The zero-point energy of springs on a graph of six sites and eight bonds

Each site has a position x and a momentum p = −i∂/∂x. Enclose the lowest eigenvalue E₀ of
  (a) 2H = Σ pᵢ² + x₁² + x₂² + 2x₃² + 2x₄² + x₅² + x₆² + (x₁ − x₂)² + 2(x₂ − x₃)² + 2(x₂ − x₄)² + 2(x₂ − x₅)² + 2(x₃ − x₄)² + 2(x₃ − x₅)² + 2(x₄ − x₅)² + (x₅ − x₆)²
  (b) 2H = Σ pᵢ² + x₁² + x₂² + x₃² + x₄² + x₅² + x₆² + 4(x₁ − x₂)² + 2(x₂ − x₃)² + 2(x₂ − x₄)² + 4(x₂ − x₅)² + (x₃ − x₄)² + 2(x₃ − x₅)² + 2(x₄ − x₅)² + 4(x₅ − x₆)²

Bounds are rounded outwards (lower ones down, upper ones up), and the rounded matrix W has its diagonal lowered where the proof needs it. Percentages come from the rounded numbers as printed.

(a) The potential is xᵀKx/2, with K = [[2, −1, 0, 0, 0, 0], [−1, 8, −2, −2, −2, 0], [0, −2, 8, −2, −2, 0], [0, −2, −2, 8, −2, 0], [0, −2, −2, −2, 8, −1], [0, 0, 0, 0, −1, 2]]. Dropping the springs gives E₀ ≥ 2 + √2 ≥ 3.4142, and a product of Gaussians gives E₀ ≤ ½Σ√Kᵢᵢ = 5√2 ≤ 7.0711. The exact answer is ½ tr √K, so let W be a rounded, symmetric √K. With A = ∇ + Wx and R = K − W², 2H = A†·A + ΣWᵢᵢ + xᵀRx. If R is diagonally dominant then R ⪰ 0, and ½ tr W is a lower bound. The energy of the state exp(−xᵀWx/2) exceeds that by ¼ tr(RW⁻¹), which is at most (tr R)/(4w) if W ⪰ w > 0.

Take W = [[1.2, −0.3, 0, 0, 0, 0], [−0.3, 2.4, −0.4, −0.4, −0.4, 0], [0, −0.4, 2.4, −0.4, −0.4, 0], [0, −0.4, −0.4, 2.4, −0.4, 0], [0, −0.4, −0.4, −0.4, 2.4, −0.3], [0, 0, 0, 0, −0.3, 1.2]].
Then R = [[0.47, 0.08, −0.12, −0.12, −0.12, 0], [0.08, 1.67, −0.4, −0.4, −0.4, −0.12], [−0.12, −0.4, 1.76, −0.4, −0.4, −0.12], [−0.12, −0.4, −0.4, 1.76, −0.4, −0.12], [−0.12, −0.4, −0.4, −0.4, 1.67, 0.08], [0, −0.12, −0.12, −0.12, 0.08, 0.47]], whose diagonal dominates by 0.03, 0.27, 0.32, 0.32, 0.27, 0.03. So E₀ ≥ 6. Gershgorin's discs give w = 0.9, and E₀ ≤ 6 + 7.8/(4·0.9) = 49/6 ≤ 8.1667, which does not improve on the earlier upper bound.

Take W = [[1.36, −0.26, −0.04, −0.04, −0.04, 0], [−0.26, 2.68, −0.44, −0.44, −0.44, −0.04], [−0.04, −0.44, 2.7, −0.44, −0.44, −0.04], [−0.04, −0.44, −0.44, 2.7, −0.44, −0.04], [−0.04, −0.44, −0.44, −0.44, 2.68, −0.26], [0, −0.04, −0.04, −0.04, −0.26, 1.36]].
Then R = [[0.078, −0.0024, 0.0128, 0.0128, 0.012, −0.024], [−0.0024, 0.1676, −0.032, −0.032, −0.0496, 0.012], [0.0128, −0.032, 0.126, −0.0144, −0.032, 0.0128], [0.0128, −0.032, −0.0144, 0.126, −0.032, 0.0128], [0.012, −0.0496, −0.032, −0.032, 0.1676, −0.0024], [−0.024, 0.012, 0.0128, 0.0128, −0.0024, 0.078]], whose diagonal dominates by 0.014, 0.0396, 0.022, 0.022, 0.0396, 0.014. So E₀ ≥ 6.74. Gershgorin's discs give w = 0.98, and E₀ ≤ 6.74 + 0.7432/(4·0.98) = 6791/980 ≤ 6.9296.

Hence 6.74 ≤ E₀ ≤ 6.9296, a gap of 5.4% of the upper bound on what the springs add (6.9296 − 3.4142 = 3.5154). Numerically (uncertified) E₀ ≈ 6.8227, so the upper bound has 56% of the slack.

(b) Now K = [[5, −4, 0, 0, 0, 0], [−4, 13, −2, −2, −4, 0], [0, −2, 6, −1, −2, 0], [0, −2, −1, 6, −2, 0], [0, −4, −2, −2, 13, −4], [0, 0, 0, 0, −4, 5]]. Without springs, E₀ ≥ 3, and a product of Gaussians gives E₀ ≤ ½Σ√Kᵢᵢ = √5 + √6 + √13 ≤ 8.2912.

Keeping only the diagonal and the bonds, take W = [[1.7, −0.8, 0, 0, 0, 0], [−0.8, 3.1, −0.4, −0.4, −0.7, 0], [0, −0.4, 2, −0.3, −0.4, 0], [0, −0.4, −0.3, 2, −0.4, 0], [0, −0.7, −0.4, −0.4, 3.1, −0.8], [0, 0, 0, 0, −0.8, 1.7]].
Then R = [[1.47, −0.16, −0.32, −0.32, −0.56, 0], [−0.16, 1.94, −0.36, −0.36, 0.02, −0.56], [−0.32, −0.36, 1.59, −0.12, −0.36, −0.32], [−0.32, −0.36, −0.12, 1.59, −0.36, −0.32], [−0.56, 0.02, −0.36, −0.36, 1.94, −0.16], [0, −0.56, −0.32, −0.32, −0.16, 1.47]], whose diagonal dominates by 0.11, 0.48, 0.11, 0.11, 0.48, 0.11. So E₀ ≥ 6.8. Gershgorin's discs give w = 0.8, and E₀ ≤ 6.8 + 10/(4·0.8) = 9.925, which does not improve on the earlier upper bound.

Take W = [[2, −0.75, −0.1, −0.1, −0.1, −0.05], [−0.75, 3.3, −0.45, −0.45, −0.65, −0.1], [−0.1, −0.45, 2.3, −0.3, −0.45, −0.1], [−0.1, −0.45, −0.3, 2.3, −0.45, −0.1], [−0.1, −0.65, −0.45, −0.45, 3.3, −0.75], [−0.05, −0.1, −0.1, −0.1, −0.75, 2]].
Then R = [[0.405, −0.185, 0.0125, 0.0125, −0.085, 0.03], [−0.185, 0.71, 0.0075, 0.0075, −0.265, −0.085], [0.0125, 0.0075, 0.195, −0.045, 0.0075, 0.0125], [0.0125, 0.0075, −0.045, 0.195, 0.0075, 0.0125], [−0.085, −0.265, 0.0075, 0.0075, 0.71, −0.185], [0.03, −0.085, 0.0125, 0.0125, −0.185, 0.405]], whose diagonal dominates by 0.08, 0.16, 0.11, 0.11, 0.16, 0.08. So E₀ ≥ 7.6. Gershgorin's discs give w = 0.9, and E₀ ≤ 7.6 + 2.62/(4·0.9) = 1499/180 ≤ 8.3278, which does not improve on the earlier upper bound.

Hence 7.6 ≤ E₀ ≤ 8.2912, a gap of 13% of the upper bound on what the springs add (8.2912 − 3 = 5.2912). Numerically E₀ ≈ 7.8507, so the upper bound has 64% of the slack.